Is there a gap in a qubit chain with the moves 001 ↔ 100 and 011 ↔ 101 ↔ 110?

Each site of an infinite chain has the states |0⟩, |1⟩, and H = Σhᵢ, where hᵢ acts on 3 consecutive sites as P₁ + P₂ + P₃, with orthogonal projectors on
P₁: |001⟩ − |100⟩
P₂: 2|011⟩ − |101⟩ − |110⟩
P₃: the span of |010⟩, |111⟩
Bound Δ, the infimum of the positive spectrum over all finite defects and domain walls between zero-energy states.

All bounds are rounded outwards (lower ones down, upper ones up). The percentage width comes from the printed bounds, as does the percentage after “at least”, which is rounded down.

The moves conserve the count N(1). Up to period 3, the repeating pattern on which no term acts is 0.

Upper bounds. H maps a finite defect in such patterns only to other shapes and positions of it, and any positive level among these is at least Δ (z is the Bloch phase per step, tried at ±1). A search of hundreds of defects for low levels gave these examples:
- …000 1 000… only hops, in steps of 2. On it 2H = 4 − z − z⁻¹. At z = 1 this is 1.
- …000 11 000… reaches more than 1000 shapes. Keeping 3, 10, 40, 200, 1000 of them, always adding the narrowest neighbour (widths up to 4, 11, 41, 201, 1001), and minimizing ⟨H²⟩/⟨H⟩, which ignores zero modes, gives Δ ≤ 0.946, 0.802, 0.802, 0.802, 0.802, the last at z = 1.

On 4 sites, h₁+h₂ splits the strings on which it acts into connected classes:
0001 0100 (and 1 more with this spectrum): [[1,−1], [−1,3]]/2, characteristic polynomial 2x² − 4x + 1, eigenvalues (2 − √2)/2, (2 + √2)/2
0011 0101 0110 1001 1010 1100: [[7,−2,−2,−3,0,0], [−2,7,1,0,0,0], [−2,1,5,0,−2,−2], [−3,0,0,6,0,−3], [0,0,−2,0,7,1], [0,0,−2,−3,1,4]]/6, characteristic polynomial 144x⁶ − 864x⁵ + 2000x⁴ − 2240x³ + 1226x² − 276x + 9, eigenvalues 0.0389, 0.641, 0.759, 1.24, …
0111 1011 1101 1110: [[10,−2,−2,0], [−2,5,−1,−2], [−2,−1,2,1], [0,−2,1,7]]/6, characteristic polynomial 36x⁴ − 144x³ + 185x² − 82x + 9, eigenvalues 0.162, 0.602, 1.40, 1.84
1111: 2

On 5 sites, h₁+h₂+h₃ has these classes:
00001 00100 10000: [[1,−1,0], [−1,4,−1], [0,−1,1]]/2, characteristic polynomial (2x − 1)(2x² − 5x + 1), eigenvalues (5 − √17)/4, 1/2, (5 + √17)/4
00010 01000: [[3,−1], [−1,3]]/2, eigenvalues 1, 2
the 10 strings connected to 00011: characteristic polynomial (12x² − 36x + 25)(288x⁸ − 3456x⁷ + 17240x⁶ − 46248x⁵ + 72108x⁴ − 65980x³ + 34087x² − 8961x + 905), eigenvalues 0.259, 0.471, 0.743, (9 − √6)/6, …
the 10 strings connected to 00111: eigenvalues 0.319, 0.590, 0.937, 1.29, …
01111 10111 11011 11101 11110: [[16,−2,−2,0,0], [−2,11,−1,−2,0], [−2,−1,6,−1,−2], [0,−2,−1,8,1], [0,0,−2,1,13]]/6, characteristic polynomial 54x⁵ − 486x⁴ + 1674x³ − 2738x² + 2106x − 603, eigenvalues 0.733, 1.22, 1.92, 2.28, …
11111: 3

A short certificate, checked exactly, is M = 0.17{h₁,h₂} + 0.42{h₂,h₃} + 0.41{h₃,h₄} + 0.58{h₁,h₃} + 0.42{h₂,h₄} + {h₁,h₄} + ΣᵢΣ_P aᵢ(P) Pᵢ ≥ 0, where h = ΣP:
projector | a₁, a₂, a₃, a₄ | 1 − Σa
P₁ | 0.18, 0.4, −0.12, 0.21 | 0.33
P₂ | 0, 0.2, 0.2, 0.27 | 0.33
P₃ | 0, 0.25, 0.43, −0.01 | 0.33
The anticommutators have total weight 1 at each distance up to 3, as in H², and farther terms commute and have products ≥ 0. So the translates of M add up to at most H² − 0.33H, and Δ ≥ 0.33.

Lower bounds. Let εₘ be the least nonzero level of m consecutive terms with open ends. Terms more than 2 apart commute, so their products are ≥ 0, and ‖h‖ ≤ 1. Squaring the block and adding its translates, as Knabe did, then gives Δ ≥ (mεₘ − 2²)/(m − 2), which no length below makes positive. More flexibly, a semidefinite program makes Σᵢⱼhᵢhⱼ/(m − |i − j|) − γΣhᵢ/m + Y⊗1 − 1⊗Y ≥ 0 on the block, where Y acts on the excited states of m − 1 terms, within each class of strings that they connect. Over all translates Y cancels and only distant products are missing, so H² ≥ γH and Δ ≥ γ.
m | largest matrix | εₘ ≥ | in the class of | unknowns in Y | γ | seconds
3 | 10 | 0.2192 | 00001 | 38 | fails (≈ −0.21) | 0.03
4 | 20 | 0.2866 | 000011 | 135 | 0.578 | 0.06
5 | 35 | 0.2928 | 0000001 | 484 | 0.674 | 0.2
6 | 70 | 0.3327 | 00000001 | 1767 | 0.760 | 2
7 | 126 | 0.3192 | 000000001 | 6546 | 0.783 | 47
8 | 252 | 0.3332 | 0000000001 | – | not run | 0.2

What mattered at m = 6. Each version of that inequality is limited by a worst block state (uncertified), whose products at distance 0, 1, … add up to about the best γ, in units of its energy. With Y = 0 it has 30, 15, 5, 5, 15, 30% of its energy on successive terms (averaged over degenerate states), whereas Y forces equal shares.
version | % of its energy in the leading parts of h | products by distance | γ
Y = 0 | P₁: 67, P₃: 33 | 1.000, −0.520, −0.348, ≈0, ≈0, ≈0 | 0.132
no products beyond distance 2 | P₃: 55, P₁: 29, P₂: 16 | 1.0000, −0.4752, −0.4747 | 0.0500
full | P₁: 46, P₃: 40, P₂: 14 | 1.000, −0.227, −0.508, 0.350, 0.113, 0.033 | 0.760

So 0.783 ≤ Δ ≤ 0.802, a width of 2.4% of the upper bound. The level ε₈ ≤ 0.3333, with 30, 15, 3, 2, 2, 3, 15, 30% of its energy on successive terms (averaged over its degenerate states), lies at least 57% below Δ: the ends put it inside the bulk gap.